Barta and Temple with polynomials for a quadratic-plus-quartic potential in a box

(a) A particle in the interval |x| < 1, with ψ = 0 on the boundary, has H = −d²/dx² + V with V = 2x² − 4x⁴ (ħ²/2m = 1). E₀ is its lowest energy. Enclose E₀.
(b) As in (a), with V = 2x² − 12x⁴.

Bounds are rounded outwards (lower ones down, upper ones up), the second level without V is rounded down, and energy variances are rounded up. Gaps and percentages come from the rounded numbers as printed.

(a) The ground state has no node, so work among even states. By symmetry all formulas are written for x > 0.

If ψ > 0 inside, Barta's inequality gives E₀ ≥ inf U, where U = Hψ/ψ.

For ψ = (1 − x²)(1 − 3x²/16) = 1 − 19x²/16 + 3x⁴/16, Hψ = 19/8 − x²/4 − 51x⁴/8 + 41x⁶/8 − 3x⁸/4, and
  (1 − x)(1 + x)(16 − 3x²)(U − 19/8) = 329x²/8 − 873x⁴/8 + 82x⁶ − 12x⁸ = x²(x² − 3/4)²(32 − 12x²) + 32x²(x² − 435/512)² + 215x²/8192 ≥ 0
so E₀ ≥ 19/8 = 2.375.

For ψ = (1 − x²)(1 − x²/4 + x⁴/8) = 1 − 5x²/4 + 3x⁴/8 − x⁶/8, Hψ = 5/2 − 5x²/2 − 11x⁴/4 + 23x⁶/4 − 7x⁸/4 + x¹⁰/2, and
  (1 − x)(1 + x)(8 − 2x² + x⁴)(U − 5/2) = 5x² − 59x⁴/2 + 97x⁶/2 − 14x⁸ + 4x¹⁰ = x²(x² − 1/3)²[4(x² − 17/12)² + 881/36] + 8x²(x² − 5/12)² + 5x⁴/54 ≥ 0
so E₀ ≥ 5/2 = 2.5.

Without V the second level of this sector is 9π²/4 > 22. As
  V + 2 = 2 + 2x² − 4x⁴ = (1 − x²)(2 + 4x²) ≥ 0
H's second level is E₁ ≥ 22 − 2 = 20 = ρ. If E₁ ≥ ρ, then (H − E₀)(H − ρ) ≥ 0, so a state of mean energy η < ρ and variance σ² gives Temple's bounds η − σ²/(ρ − η) ≤ E₀ ≤ η.

For ψ = 1 − 5x²/4 + x⁴/4, (H − 3)ψ = −1/2 + 11x²/4 − 29x⁴/4 + 11x⁶/2 − x⁸. Averaging over the normalized measure, ⟨xⁿ⟩ = 1/(n + 1). Then
  ‖ψ‖² = ⟨1 − 5x²/2 + 33x⁴/16 − 5x⁶/8 + x⁸/16⟩ = 1 − 5/6 + 33/80 − 5/56 + 1/144 = 313/630
  (ψ, (H − 3)ψ) = ⟨−1/2 + 27x²/8 − 173x⁴/16 + 61x⁶/4 − 155x⁸/16 + 21x¹⁰/8 − x¹²/4⟩ = −1/2 + 9/8 − 173/80 + 61/28 − 155/144 + 21/88 − 1/52 = −38903/180180
  ‖(H − 3)ψ‖² = ⟨1/4 − 11x²/4 + 237x⁴/16 − 363x⁶/8 + 1341x⁸/16 − 341x¹⁰/4 + 179x¹²/4 − 11x¹⁴ + x¹⁶⟩ = 1/4 − 11/12 + 237/80 − 363/56 + 149/16 − 31/4 + 179/52 − 11/15 + 1/17 = 891/6188
so η = 3 + (−38903/180180)/(313/630) = 229651/89518 and σ² = (891/6188)/(313/630) − (38903/89518)² < 0.101. Thus E₀ ≥ 229651/89518 − 0.101/(20 − 229651/89518) > 2.5596.

So 2.5596 ≤ E₀ ≤ 2.5655, a gap of 0.24% of the kinetic energy (2.47). Numerically (uncertified) E₀ ≈ 2.56411. On the same scale the lower bounds 2.3750, 2.5000 and 2.5596 miss it by 7.7%, 2.6% and 0.18%, and the upper by 0.056%.

(b) For ψ = (1 − x²)(1 + x²/50) = 1 − 49x²/50 − x⁴/50, Hψ = 49/25 + 56x²/25 − 349x⁴/25 + 293x⁶/25 + 6x⁸/25, and
  (1 − x)(1 + x)(50 + x²)(U − 49/25) = 5201x²/25 − 17401x⁴/25 + 586x⁶ + 12x⁸ = x²(x² − 1/2)²(86 + 12x²) + 512x²(x² − 3/5)² + 111x²/50 + 34x⁴/25 ≥ 0
so E₀ ≥ 49/25 = 1.96.

For ψ = (1 − x²)(1 − x²/40 + 3x⁴/16) = 1 − 41x²/40 + 17x⁴/80 − 3x⁶/16, Hψ = 41/20 − 11x²/20 − 337x⁴/40 + 509x⁶/40 − 117x⁸/40 + 9x¹⁰/4, and
  (1 − x)(1 + x)(80 − 2x² + 15x⁴)(U − 2) = 4 + 120x² − 708x⁴ + 1048x⁶ − 234x⁸ + 180x¹⁰ = (x² − 3/8)²[180x²(x² − 11/40)² + 69/4 + 37393x²/40] + (403/256 − 447x²/1024) ≥ 0
so E₀ ≥ 2.

As
  V + 10 = 10 + 2x² − 12x⁴ = (1 − x²)(10 + 12x²) ≥ 0
H's second level is E₁ ≥ 22 − 10 = 12 = ρ.

For ψ = 1 − x², (H − 2)ψ = 4x² − 14x⁴ + 12x⁶. Averaging over the normalized measure, ⟨xⁿ⟩ = 1/(n + 1). Then
  ‖ψ‖² = ⟨1 − 2x² + x⁴⟩ = 1 − 2/3 + 1/5 = 8/15
  (ψ, (H − 2)ψ) = ⟨4x² − 18x⁴ + 26x⁶ − 12x⁸⟩ = 4/3 − 18/5 + 26/7 − 4/3 = 4/35
  ‖(H − 2)ψ‖² = ⟨16x⁴ − 112x⁶ + 292x⁸ − 336x¹⁰ + 144x¹²⟩ = 16/5 − 16 + 292/9 − 336/11 + 144/13 = 1132/6435
so η = 2 + (4/35)/(8/15) = 31/14 and σ² = (1132/6435)/(8/15) − (3/14)² < 0.284. Thus E₀ ≥ 31/14 − 0.284/(12 − 31/14) > 2.1852.

So 2.1852 ≤ E₀ ≤ 2.2143, a gap of 1.2% of the kinetic energy (2.49). Numerically (uncertified) E₀ ≈ 2.21313. On the same scale the lower bounds 1.9600, 2.0000 and 2.1852 miss it by 10%, 8.6% and 1.1%, and the upper by 0.047%.